Three lower bounds compared for a quartic-plus-sextic potential in two dimensions

(a) A particle in two dimensions has H = −∇² + V with V = r⁶/5 + r⁴/2 (ħ²/2m = 1). E₀ is its lowest energy with angular momentum ℓ = 1. Bound E₀ by a solvable potential, by a factorization and by Temple's inequality.
(b) As in (a), with V = r⁶/5 + 4r⁴.

Bounds are rounded outwards (lower ones down, upper ones up), and energy variances are rounded up. Gaps, percentages and ratios of misses come from the rounded numbers as printed.

(a) Writing ψ = re^(iθ)f(r) makes f a radial function in 4 dimensions, with ∇²f = f″ + 3f′/r and weight r³.

The harmonic potential V₀ = 9r²/4 has levels eₙ = (3/2)(4n + 4). Since
  V − V₀ + 5/3 = r⁶/5 + r⁴/2 − 9r²/4 + 5/3 = (r² − 3/2)²(r²/5 + 1/10) + (r² − 6/5)² + 1/600 ≥ 0
min–max gives E₀ ≥ 6 − 5/3 = 13/3.

For real W(r), integrating ‖f′ + Wf‖² by parts gives H = A†A + U, with A = d/dr + W and U = V + div W − W², where div W = W′ + 3W/r (it is enough to treat f that vanish near r = 0). As A†A ≥ 0, E₀ ≥ inf U, and a number lies under U if the difference can be written with no negative term. With W = br³ + ar, U = (1/5 − b²)r⁶ + (1/2 − 2ab)r⁴ + (6b − a²)r² + 4a, and inf U is largest near a = 1.29 and b = 0.320. For W = 8r³/25 + 129r/100,
  div W = 48r²/25 + 129/25 and W² = 64r⁶/625 + 516r⁴/625 + 16641r²/10000
  U = 61r⁶/625 − 407r⁴/1250 + 2559r²/10000 + 129/25
  U − 41/8 = (61/625)r²(r² − 7/4)² + (2/125)(r² − 43/32)² + 391/64000 ≥ 0
so E₀ ≥ 41/8 = 5.125.

Let E₁ be the next level in this sector. The harmonic potential V₀ = 4r² has levels eₙ = 2(4n + 4). Since
  V − V₀ + 9/2 = r⁶/5 + r⁴/2 − 4r² + 9/2 = (r² − 2)²(r²/5 + 9/10) + (2/5)(r² − 3/2)² ≥ 0
min–max gives E₁ ≥ 16 − 9/2 = 23/2. If E₁ ≥ ρ, then (H − E₀)(H − ρ) ≥ 0, so a state of mean energy η < ρ and variance σ² gives Temple's bounds η − σ²/(ρ − η) ≤ E₀ ≤ η.

For f = φ = e^(−r²), (H − 8)f = (r⁶/5 + r⁴/2 − 4r²)φ. Averaging over the normalized φ², ⟨rⁿ⁺²⟩/⟨rⁿ⟩ = (n + 4)/4, so ⟨r²⟩ = 1, ⟨r⁴⟩ = 3/2, ⟨r⁶⟩ = 3, ⟨r⁸⟩ = 15/2, ⟨r¹⁰⟩ = 45/2 and ⟨r¹²⟩ = 315/4. Then
  (f, (H − 8)f) = ⟨r⁶/5 + r⁴/2 − 4r²⟩ = 3/5 + 3/4 − 4 = −53/20
  ‖(H − 8)f‖² = ⟨r¹²/25 + r¹⁰/5 − 27r⁸/20 − 4r⁶ + 16r⁴⟩ = 63/20 + 9/2 − 81/8 − 12 + 24 = 381/40
so η = 8 − 53/20 = 107/20 and σ² = 381/40 − (53/20)² = 1001/400. Thus E₀ ≥ 107/20 − (1001/400)/(23/2 − 107/20) = 608/123 > 4.943.

So 5.125 ≤ E₀ ≤ 5.350, a gap of 4.3% of the height above the bottom of the well. Numerically (uncertified) E₀ ≈ 5.2105. On the same scale the lower bounds 4.333, 5.125 and 4.943 miss it by 17%, 1.6% and 5.1%, and the upper by 2.7%. Here the factorization comes 0.2675/0.0855 ≈ 3.1 times closer than Temple's inequality.

(b) The harmonic potential V₀ = 25r²/4 has levels eₙ = (5/2)(4n + 4). Since
  V − V₀ + 12/5 = r⁶/5 + 4r⁴ − 25r²/4 + 12/5 = (r² − 3/4)²(r²/5 + 64/15) + r⁴/30 + 3r²/80 ≥ 0
min–max gives E₀ ≥ 10 − 12/5 = 38/5.

With W = kr² + br + a, U = r⁶/5 + (4 − k²)r⁴ − 2bkr³ − (2ak + b²)r² + (5k − 2ab)r + 4b − a² + 3a/r, and inf U is largest near a = 0.316, b = 0.990 and k = 1.61. For W = 8r²/5 + 19r/20 + 7/20,
  div W = 8r + 19/5 + 21/(20r) and W² = 64r⁴/25 + 76r³/25 + 809r²/400 + 133r/200 + 49/400
  U = r⁶/5 + 36r⁴/25 − 76r³/25 − 809r²/400 + 1467r/200 + 1471/400 + 21/(20r)
  r(U − 69/8) = r⁷/5 + 36r⁵/25 − 76r⁴/25 − 809r³/400 + 1467r²/200 − 1979r/400 + 21/20 = (r − 1)²[(r − 1/2)²(r³/5 + 3r²/5 + 259r/100 + 52/25) + (r − 27/40)² + 19/4800] + (361/2400)(r − 13/19)² ≥ 0
so E₀ ≥ 69/8 = 8.625.

The harmonic potential V₀ = 9r² has levels eₙ = 3(4n + 4). Since
  V − V₀ + 81/16 = r⁶/5 + 4r⁴ − 9r² + 81/16 = 4(r² − 9/8)² + r⁶/5 ≥ 0
min–max gives E₁ ≥ 24 − 81/16 = 303/16 > 37/2.

For f = (1 + r²)φ with φ = e^(−2r²), (H − 9)f = (r⁸/5 + 21r⁶/5 − 12r⁴ + 7r² − 1)φ. Averaging over the normalized φ², ⟨rⁿ⁺²⟩/⟨rⁿ⟩ = (n + 4)/8, so ⟨r²⟩ = 1/2, ⟨r⁴⟩ = 3/8, ⟨r⁶⟩ = 3/8, ⟨r⁸⟩ = 15/32, ⟨r¹⁰⟩ = 45/64, ⟨r¹²⟩ = 315/256, ⟨r¹⁴⟩ = 315/128 and ⟨r¹⁶⟩ = 2835/512. Then
  ‖f‖² = ⟨r⁴ + 2r² + 1⟩ = 3/8 + 1 + 1 = 19/8
  (f, (H − 9)f) = ⟨r¹⁰/5 + 22r⁸/5 − 39r⁶/5 − 5r⁴ + 6r² − 1⟩ = 9/64 + 33/16 − 117/40 − 15/8 + 3 − 1 = −191/320
  ‖(H − 9)f‖² = ⟨r¹⁶/25 + 42r¹⁴/25 + 321r¹²/25 − 98r¹⁰ + 1012r⁸/5 − 882r⁶/5 + 73r⁴ − 14r² + 1⟩ = 567/2560 + 1323/320 + 20223/1280 − 2205/32 + 759/8 − 1323/20 + 219/8 − 7 + 1 = 3453/2560
so η = 9 + (−191/320)/(19/8) = 6649/760 and σ² = (3453/2560)/(19/8) − (191/760)² < 0.505. Thus E₀ ≥ 6649/760 − 0.505/(37/2 − 6649/760) > 8.696.

So 8.696 ≤ E₀ ≤ 8.749, a gap of 0.61% of the height above the bottom of the well. Numerically (uncertified) E₀ ≈ 8.7367. On the same scale the lower bounds 7.600, 8.625 and 8.696 miss it by 13%, 1.3% and 0.47%, and the upper by 0.14%. Here Temple's inequality comes 0.1117/0.0407 ≈ 2.7 times closer than the factorization.